Ground-state bootstrap of a chain of quartic oscillators

On the whole of ℝ³, with ħ = 1, H = 0.5p_x² + p_y² + 0.5p_z² + V and
  V = 0.5(x⁴ + y⁴ + z⁴) − 2(xy + yz).
Bound the ground energy E₀ on both sides.

Bounds, including derived ones, are rounded outwards (lower ones down, upper ones up). Widths, growth factors and percentages come from the printed numbers.

Expanded, V = 0.5x⁴ + 0.5y⁴ + 0.5z⁴ − 2xy − 2yz. The ground state is invariant under (x, y, z) → (−x, −y, −z) and (x, z) → (z, x). The partial derivatives of V are
  V_x = 2x³ − 2y
  V_y = 2y³ − 2x − 2z
  V_z = 2z³ − 2y
Stationarity, ⟨[H, O]⟩ = 0, gives
  O = xp_x: ⟨p_x²⟩ = 2⟨x⁴⟩ − 2⟨xy⟩
  O = yp_y: ⟨p_y²⟩ = ⟨y⁴⟩ − ⟨xy⟩ − ⟨yz⟩
  O = 2xp_y − yp_x: −2⟨x³y⟩ + 4⟨xy³⟩ − 4⟨x²⟩ − 4⟨xz⟩ + 2⟨y²⟩ = 0
  O = 0.5yp_z − zp_y: −2⟨y³z⟩ + ⟨yz³⟩ + 2⟨xz⟩ − ⟨y²⟩ + 2⟨z²⟩ = 0
So E₀ = ⟨ε⟩, with ε = 1.5x⁴ + 1.5y⁴ + 1.5z⁴ − 4xy − 4yz.

Every state has ⟨O†O⟩ ≥ 0, and the ground state also has ⟨O†[H, O]⟩ ≥ 0, as O cannot lower its energy. For O = ∂_x + W, with a polynomial W, these are ⟨P⟩ ≥ 0 and ⟨N⟩ ≥ 0, where
  P = xV_x + W² − W_x, N = ½V_xx − 2WV_x + 0.5W_x² + W_y² + 0.5W_z², and likewise in the other variables, with their own ⟨p²⟩ from above as the first term of P.

From below:
  O = ∂_x + 1.2x − 0.6y − 0.3z: P₁ = 2x⁴ + 1.44x² − 3.44xy − 0.72xz + 0.36y² + 0.36yz + 0.09z² − 1.2
  O = ∂_y − 0.6x + 1.1y − 0.6z: P₂ = y⁴ + 0.36x² − 2.32xy + 0.72xz + 1.21y² − 2.32yz + 0.36z² − 1.1
  O = ∂_z − 0.3x − 0.6y + 1.2z: P₃ = 2z⁴ + 0.09x² + 0.36xy − 0.72xz + 0.36y² − 3.44yz + 1.44z² − 1.2
  ε − 0.5P₁ − P₂ − 0.5P₃ = 0.5x⁴ + 0.5y⁴ + 0.5z⁴ − 1.125x² − 0.14xy − 1.57y² − 0.14yz − 1.125z² + 2.3
This equals −0.65 + Σ vᵀGv, where the positive pivots of G's Gaussian elimination show that it is a sum of squares:
  v = (z², y², x², 1), G = [0.5, 0, 0, −0.6055; 0, 0.5, 0, −0.845; 0, 0, 0.5, −0.6055; −0.6055, −0.845, −0.6055, 2.95], pivots ≈ 0.50, 0.50, 0.50, 0.055
  v = (z, y, x), G = [0.086, −0.07, 0; −0.07, 0.12, −0.07; 0, −0.07, 0.086], pivots ≈ 0.086, 0.063, 0.0083
Hence E₀ ≥ −0.65.

From above:
  O = ∂_x + 2.07x − 0.301y + 0.018z: N₄ = −8.28x⁴ + 1.204x³y − 0.072x³z + 3x² + 8.28xy − 1.204y² + 0.072yz + 2.233213
  O = ∂_y − 0.301x + 1.32y − 0.301z: N₅ = 1.204xy³ − 5.28y⁴ + 1.204y³z − 1.204x² + 5.28xy − 2.408xz + 3y² + 5.28yz − 1.204z² + 1.833001
  O = ∂_z + 0.018x − 0.301y + 2.07z: N₆ = −0.072xz³ + 1.204yz³ − 8.28z⁴ + 0.072xy − 1.204y² + 8.28yz + 3z² + 2.233213
  −ε − 0.24N₄ − 0.47N₅ − 0.24N₆ = 0.4872x⁴ − 0.28896x³y + 0.01728x³z − 0.56588xy³ + 0.01728xz³ + 0.9816y⁴ − 0.56588y³z − 0.28896yz³ + 0.4872z⁴ − 0.15412x² − 0.48608xy + 1.13176xz − 0.83208y² − 0.48608yz − 0.15412z² − 1.93345271
This equals −3.48 + vᵀGv:
  v = (z², yz, y², xz, xy, x², 1), G = [0.4872, −0.14448, −0.23, 0.00864, 0.23, −0.21, −0.07706; −0.14448, 0.46, −0.28294, −0.23, 0.11, 0.23, −0.24304; −0.23, −0.28294, 0.9816, −0.11, −0.28294, −0.23, −0.41604; 0.00864, −0.23, −0.11, 0.42, −0.23, 0.00864, 0.56588; 0.23, 0.11, −0.28294, −0.23, 0.46, −0.14448, −0.24304; −0.21, 0.23, −0.23, 0.00864, −0.14448, 0.4872, −0.07706; −0.07706, −0.24304, −0.41604, 0.56588, −0.24304, −0.07706, 1.54654729], pivots ≈ 0.49, 0.42, 0.58, 0.14, 0.12, 0.15, 0.029
Hence E₀ ≤ 3.48.

Give weight 1 to x, y and z and weight 2 to each momentum. Both conditions, for all O up to a total weight, and stationarity, for products of two such O, form a semidefinite program in the moments. Its least and greatest ⟨H⟩ bound E₀, and its duals are checked exactly. The width between the bounds is relative to the zero-point energy, E₀ − min V ≈ 4.11.

constraints | free moments | lower | upper | width | seconds
⟨V⟩ with position moments only | 13 | −2.8285 | none | — | 0.03
weight 2, without ⟨O†[H, O]⟩ ≥ 0 | 12 | −0.51 | none | — | 0.05
weight 2 (13 operators) | 12 | −0.51 | 2.16 | 0.65 | 0.08
weight 3 (32 operators) | 32 | 1.222 | 1.62 | 0.097 | 0.2
weight 4 (71 operators) | 65 | 1.2833 | 1.367 | 0.020 | 1
weight 5 (140 operators) | 129 | 1.285690 | 1.2868 | 2.7×10⁻⁴ | 9
weight 6 (259 operators) | 225 | 1.28572033 | 1.2857237 | 8.2×10⁻⁷ | 100

Trial states give E₀ ≤ 1.57 (Hartree product) and E₀ ≤ 1.28572128 (24 oscillator states a variable). The bootstrap's upper bound passes the first at weight 4.

With constraints left out at weight 4, each bound's distance from the opposite end of the best interval, [1.28572033, 1.28572128], grows by the factor in brackets:

restriction | lower | upper
no O above weight 2 mixes variables | 1.255 (×13) | 1.46 (×2.1)
no O above weight 2 mixes three variables | 1.2825 (×1.3) | 1.372 (×1.1)
⟨O†[H, O]⟩ ≥ 0 only to weight 3, stationarity kept | 1.222 (×26) | 1.62 (×4.1)
⟨O†O⟩ only to weight 3 | 1.256 (×12) | 1.43 (×1.8)
no O of weight 4 acts on x or z | 1.246 (×16) | 1.53 (×3.0)

The same constraints bound other means. The further columns are uncertified.

mean of | certified at weight 4 | a loose optimum at weight 2, without ⟨O†[H, O]⟩ ≥ 0 | Hartree product state
x² | [0.62, 0.73] | 1.21 | 0.77
y² | [0.87, 1.03] | 1.69 | 1.08
xy | [0.47, 0.62] | 1.14 | 0.63
xz | [0.33, 0.47] | 0.88 | 0.52
x⁴ | [0.87, 1.09] | 1.45 | 1.15
p_x² | [0.79, 0.94] | 0.62 | 1.03

The variance of y is at least 0.87, so the dipole sum rule makes its polarizability at least 2 × 0.87² ≥ 1.513. A Gaussian with variances 0.23, 0.28 and 0.23, centred at (0.72, 0.89, 0.72), gives E₀ ≤ 1.657, above the best upper bound by 9.0% of the zero-point energy. The harmonic approximation min V + ½Σω, with min V ≈ −2.828 and ω ≈ 2.45, 2.67, 4.62, gives 2.042, which is provably too high.